Barta bounds for the 2pπ level of ArH¹⁸⁺ at R = 0.3

An electron in ℝ³ has H = −½Δ − 18/r_A − 1/r_B in atomic units, with A and B fixed 0.3 apart. With ξ = (r_A+r_B)/0.3 and η = (r_B−r_A)/0.3, 2pπ is ρe^(iφ)f(ξ)g(η), in cylindrical ρ and φ, where f has no node and g has no node. We enclose its energy E without any integral.

Bounds are rounded outwards (lower ones down, upper ones up). Gaps come from the printed bounds.

The atomic ψ = ρe^(iφ)exp(−9r_A) has Hψ/ψ = −81/2 − 1/r_B, which has no floor. With both cusps, ρe^(iφ)exp(−9r_A − (1/2)r_B) has Hψ/ψ = −325/8 − (9/2)cos θ, where AB subtends θ at the electron, so −361/8 ≤ E ≤ −289/8.

For E = −(200/9)p², 2r_Ar_B(H−E) acts on fg as the sum of
X = −(ξ²−1)∂² − 4ξ∂ + p²(ξ²−1) − 5.7ξ and Y = −(1−η²)∂² + 4η∂ + p²(1−η²) − 5.1η.
X's lowest eigenvalue α and Y's lowest β grow with p and cancel at 2pπ, so α + β ≥ 0 at some p proves E ≥ −(200/9)p². By Barta's inequality they lie within the ranges of Xf/f and Yg/g for positive trial functions.

From below, take p = 1.398, t = (ξ−1)/(ξ+1) in [0,1), and f = (ξ+1)^(0.039) e^(−1.398ξ)h(t). Then Xf/f has the term (2.796×2.039 − 5.7)ξ ≥ 0.001044, and the rest is −0.1870 − 0.0405t − [t(1−t)²h″ + (2 − 7.514t − 0.078t²)h′]/h. Put h = exp(∫v dt) with v = 0.005. That makes the rest
−0.1970 − 0.0030t + 0.0004t² − (3×10⁻⁵)t³,
which runs from −0.1970 at t = 0 to −0.1996 at 1. Adding the ξ term's 0.001044, α ≥ −0.199.
Put g = exp(∫v dη) with v = 1.283 + 0.059η. Then Yg/g = 1.9544 − 5.1η − 1.9544η² − (1−η²)(1.7051 + 0.1514η + 0.0035η²) + 4η(1.283 + 0.059η)
= 0.2493 − 0.1194η − 0.0168η² + 0.1514η³ + 0.0035η⁴,
whose turning and end values are 0.2040 at η = −1, 0.2862 at −0.48, 0.2041 at 0.55 and 0.2680 at 1. So β ≥ 0.204, α + β ≥ 0.005, and E ≥ −(200/9)(1.398)² ≥ −43.44. Here and below, coefficients are shown rounded, but each step and value uses the exact ones.

From above, take p = 1.39, and f = (ξ+1)^(0.05) e^(−1.39ξ)h(t). Then Xf/f has the term (2.78×2.05 − 5.7)ξ ≤ −0.001, and the rest is −0.239 − 0.0525t − [t(1−t)²h″ + (2 − 7.46t − 0.1t²)h′]/h. Put h = exp(∫v dt) with v = 0.01. That makes the rest
−0.259 + 0.022t + 0.0012t² − 0.0001t³,
which runs from −0.2590 at t = 0 to −0.2359 at 1. Adding the ξ term's −0.001, α ≤ −0.236.
Put g = exp(∫v dη) with v = 1.3 + 0.03η. Then Yg/g = 1.9321 − 5.1η − 1.9321η² − (1−η²)(1.72 + 0.078η + 0.0009η²) + 4η(1.3 + 0.03η)
= 0.2121 + 0.022η − 0.093η² + 0.078η³ + 0.0009η⁴,
whose turning and end values are 0.0200 at η = −1, 0.2136 at 0.14, 0.2087 at 0.64 and 0.2200 at 1. So β ≤ 0.220, α + β ≤ −0.016, and E ≤ −(200/9)(1.39)² ≤ −42.93.

At p = 1.398, α's floor −0.199 becomes −0.227 without the coefficient 0.005. At p = 1.398, β's floor 0.204 becomes −4.87 without the coefficient 1.283 and −0.04 without the coefficient 0.059. Without (ξ+1)^(0.039), Xf/f would fall like −0.108ξ and give no bound.

Tuning p and the polynomials in the two exponents, of the listed degrees in t and η, gives these bounds on E. It starts from a fit to the finite-difference results below. The slack is how far the floors lie under α and β at the true p.
degrees | lower | upper | gap/(−E) | slack under α, β | time
0, 0 | −120 | −15 | 243% | 0.03, 5 | 4 ms
0, 1 | −45.2 | −42.9 | 5.3% | 0.03, 0.2 | 30 ms
1, 2 | −43.38 | −43.20 | 0.42% | 9×10⁻⁶, 0.02 | 70 ms
1, 3 | −43.265 | −43.236 | 0.067% | 9×10⁻⁶, 0.003 | 70 ms
2, 4 | −43.2448 | −43.2415 | 0.0076% | <10⁻⁶, 0.0003 | 0.1 s
3, 6 | −43.242660 | −43.242625 | 8.1×10⁻⁵% | <10⁻⁶, 3×10⁻⁶ | 0.2 s

Finite differences, uncertified, give E ≈ −43.2426 and α = −β ≈ −0.2182. At degree 2, the best Yg/g touches its floor at −1.00 (weight 0.10) and 0.56 (weight 0.90), the weights being the Lagrange multipliers of the search for the highest floor. As a distribution these have ⟨η⟩ = 0.40 and ⟨η²⟩ = 0.38, against the true 0.44 and 0.32.